Choosing moments to bound the energy of a seven-site cluster with 11 bonds in the attractive Hubbard model

The seven sites have one orbital each, and the 11 bonds are 1–2–3–4–5, 6–7, 1–4, 2–5, 2–6, 2–7, 4–6 and 4–7. The Hamiltonian is H = −t Σ hᵢⱼ + U Σ nᵢ↑nᵢ↓, where hᵢⱼ = Σσ (c†ᵢσ cⱼσ + h.c.) hops along a bond. Here t = 1 and U = −6, so energies are in units of t.

E₀ is the lowest energy of this finite lattice model with eight electrons. Which of 10 families of constraints raise a lower bound on it most cheaply?

Bounds are rounded outwards (lower ones down, upper ones up, after a tiny safety margin that can shift even round values). Unless stated otherwise, gaps and percentages come from the printed numbers.

The one-electron levels are −3.414, −0.586, 0 (three times), 1 and 3, so eight free electrons leave an open shell, with four in the three orbitals at 0, at a total of −8.00. With the interaction, the best determinant found gives E₀ ≤ −26.9241, and a Lanczos vector of spin 0 over 1225 determinants gives E₀ ≤ −27.6345. Their difference, 0.7104, serves as the correlation energy.

A ground state makes the matrix ⟨A†B⟩ positive semidefinite for A, B in any list of operators, and has ⟨A†(Σnᵢ − 8)⟩ = 0, so the least ⟨H⟩ under these conditions is a lower bound. The first list has 1, cᵢσ, nᵢ, nᵢ↑nᵢ↓, cᵢ↑cᵢ↓, the spins Sᵢ and their adjoints. Averaging over spin rotations and the 24 permutations of the sites that preserve H leaves 45 unknown moments, and the bound is −32.0001, which up to rounding is the free value plus U for four pairs. No state has the optimal moments found. They make site 6 empty, single and double with probabilities p₀ = 0.565, p₁ = 0.000 and p₂ = 0.435, for which Cauchy–Schwarz limits √(⟨h₂₆⟩² + ⟨h₄₆⟩² + ⟨h₆₇⟩²) to √(8p₁)(√p₀ + √p₂) = 0.00, yet they have √(0.522² + 0.522² + 1.739²) = 1.89.

At site 6 the equations of motion are
  [c₆↑, H] = −c₂↑ − c₄↑ − c₇↑ − 6n₆↓c₆↑,
  [n₆↓c₆↑, H] = −6n₆↓c₆↑ − (n₆↓c₂↑ − S⁻₆c₂↓ + c†₂↓c₆↑c₆↓) − (n₆↓c₄↑ − S⁻₆c₄↓ + c†₄↓c₆↑c₆↓) − (n₆↓c₇↑ − S⁻₆c₇↓ + c†₇↓c₆↑c₆↓).
They suggest some of these 10 candidates, each taken together with adjoints, spin-rotated images and i ↔ j:
- Hubbard operators: nᵢ↓cᵢ↑ on the 7 sites
- bond hops: c†ᵢσ cⱼσ′ on the 11 bonds
- bond pairs: cᵢσ cⱼσ′ on the 11 bonds
- charge-dressed electrons: nᵢcⱼ↑ on the 11 bonds
- pair-dressed holes: c†ⱼ↓cᵢ↑cᵢ↓ on the 11 bonds
- spin twists: Sᵢ×Sⱼ on the 11 bonds
- assisted hops: Σσ (nᵢ,−σ − ½)c†ᵢσ cⱼσ on the 11 bonds
- distant charge dressings: nᵢcₖ↑ on the 10 pairs i, k two bonds apart
- three-site operators: the spin-½ parts of c†cc, one factor per site, on the 25 connected triples
- two-site density matrices: ρ ⪰ 0 on the 11 bonds

Each round tries every candidate left. The table gives the share of the remaining gap that it closes, and in brackets the moments that it adds. Of those that close at least 2% and a third of the round's largest share, the best per added moment is kept. A row ends when its family is kept. We stop after six rounds. Figures for sets whose bounds aren't printed use unrounded values.

candidate | round 1 | round 2 | round 3 | round 4 | round 5 | round 6
Hubbard operators | 82% (15) | 71% (7)
bond hops | 61% (54) | 41% (49) | 0% (49) | 8% (36) | 2% (30) | 0.4% (23)
bond pairs | 0% (32) | 5% (27) | 0% (27) | 0% (21) | 5% (14) | 0.2% (14)
charge-dressed electrons | 0% (51) | 6% (43) | 38% (54)
pair-dressed holes | 0% (47) | 9% (42) | 18% (56) | 83% (73)
spin twists | 0% (9) | 11% (9) | 0% (9) | 0% (9) | 0% (9) | 0% (9)
assisted hops | 59% (108) | 36% (100) | 0% (97) | 17% (84) | 1% (70) | 0% (69)
distant charge dressings | 0% (37) | 2% (37) | 20% (37) | 31% (36) | 33% (48)
three-site operators | 3% (303) | 16% (303) | 21% (359) | 49% (364) | 80% (305) | 79% (304)
two-site density matrices | 44% (8)

round | added | moments | largest block | seconds for the kept set | E₀ ≥ | gap/correlation energy
1 | two-site density matrices | 53 | 8 | 0.06 | −30.0990 | 347%
2 | Hubbard operators | 60 | 8 | 0.07 | −28.3521 | 101%
3 | charge-dressed electrons | 114 | 15 | 0.09 | −28.0783 | 62%
4 | pair-dressed holes | 187 | 22 | 0.1 | −27.7089 | 10%
5 | distant charge dressings | 235 | 26 | 0.2 | −27.6844 | 7.0%
6 | three-site operators | 539 | 59 | 2.5 | −27.6451 | 1.5%

The three-site operators work together with the two-site density matrices: they raise the bound by 0.117 in round 1, but by 0.395 in round 2. Once the Hubbard operators are in, the gain from bond hops falls from 1.011 to under 0.001. Leaving one family out of the final set multiplies its gap by 1.01 (two-site density matrices), 2.0 (Hubbard operators), 7.5 (charge-dressed electrons), 13 (pair-dressed holes), 1.43 (distant charge dressings) and 4.7 (three-site operators).

Here are some uncertified moments of the optima found, beside the symmetry-averaged trial state's.

moment | round 1 | round 2 | round 6 | trial state
⟨n₁⟩ | 1.376 | 1.450 | 1.699 | 1.722
⟨n₂⟩ | 0.923 | 0.949 | 0.583 | 0.552
⟨n₆⟩ | 1.012 | 0.875 | 0.868 | 0.865
⟨n₁↑n₁↓⟩ | 0.668 | 0.692 | 0.815 | 0.826
⟨n₂↑n₂↓⟩ | 0.439 | 0.401 | 0.216 | 0.200
⟨n₆↑n₆↓⟩ | 0.449 | 0.371 | 0.360 | 0.358
⟨h₁₂⟩ | 0.694 | 0.579 | 0.509 | 0.509
⟨h₂₆⟩ | 0.528 | 0.538 | 0.488 | 0.486
⟨h₆₇⟩ | 1.144 | 1.004 | 1.062 | 1.074

The mean occupations per one-electron orbital, each rounded on its own, are:

level | round 1 | round 2 | round 6 | trial state
−3.414 | 1.990 | 1.922 | 1.791 | 1.787
−0.586 | 1.819 | 1.516 | 1.611 | 1.618
0.000 | 1.250 | 1.347 | 1.348 | 1.350
1.000 | 0.440 | 0.373 | 0.337 | 0.328
3.000 | 0.001 | 0.148 | 0.217 | 0.216

With the multipliers checked in interval arithmetic, the families kept give −27.6451 ≤ E₀ ≤ −27.6345. For other values of U, here is the bracket with the first list and Hubbard operators, and the share of it that one more family closes.

U | −8 | −2 | 1 | 2 | 4 | 8 | 16
E₀ ≤ | −34.948 | −14.020 | −6.036 | −4.234 | −1.065 | 3.746 | 12.359
E₀ ≥ | −35.801 | −14.394 | −6.292 | −4.864 | −2.383 | 2.196 | 10.740
bond hops | 0% | <0.1% | 9% | 16% | 7% | 5% | 4%
bond pairs | 0% | 0% | 0% | 6% | 1% | 0% | 0%
charge-dressed electrons | 50% | 32% | 21% | 24% | 20% | 20% | 21%
pair-dressed holes | 23% | 11% | 5% | 11% | 4% | 2% | 1%
spin twists | 0% | 0% | 0% | 0% | 0% | 0% | 0%
assisted hops | 13% | <0.1% | 1% | 14% | 19% | 21% | 29%
distant charge dressings | 17% | 32% | 20% | 16% | 14% | 14% | 13%
three-site operators | 18% | 37% | 28% | 21% | 15% | 14% | 11%
two-site density matrices | 14% | 1% | 15% | 26% | 28% | 30% | 35%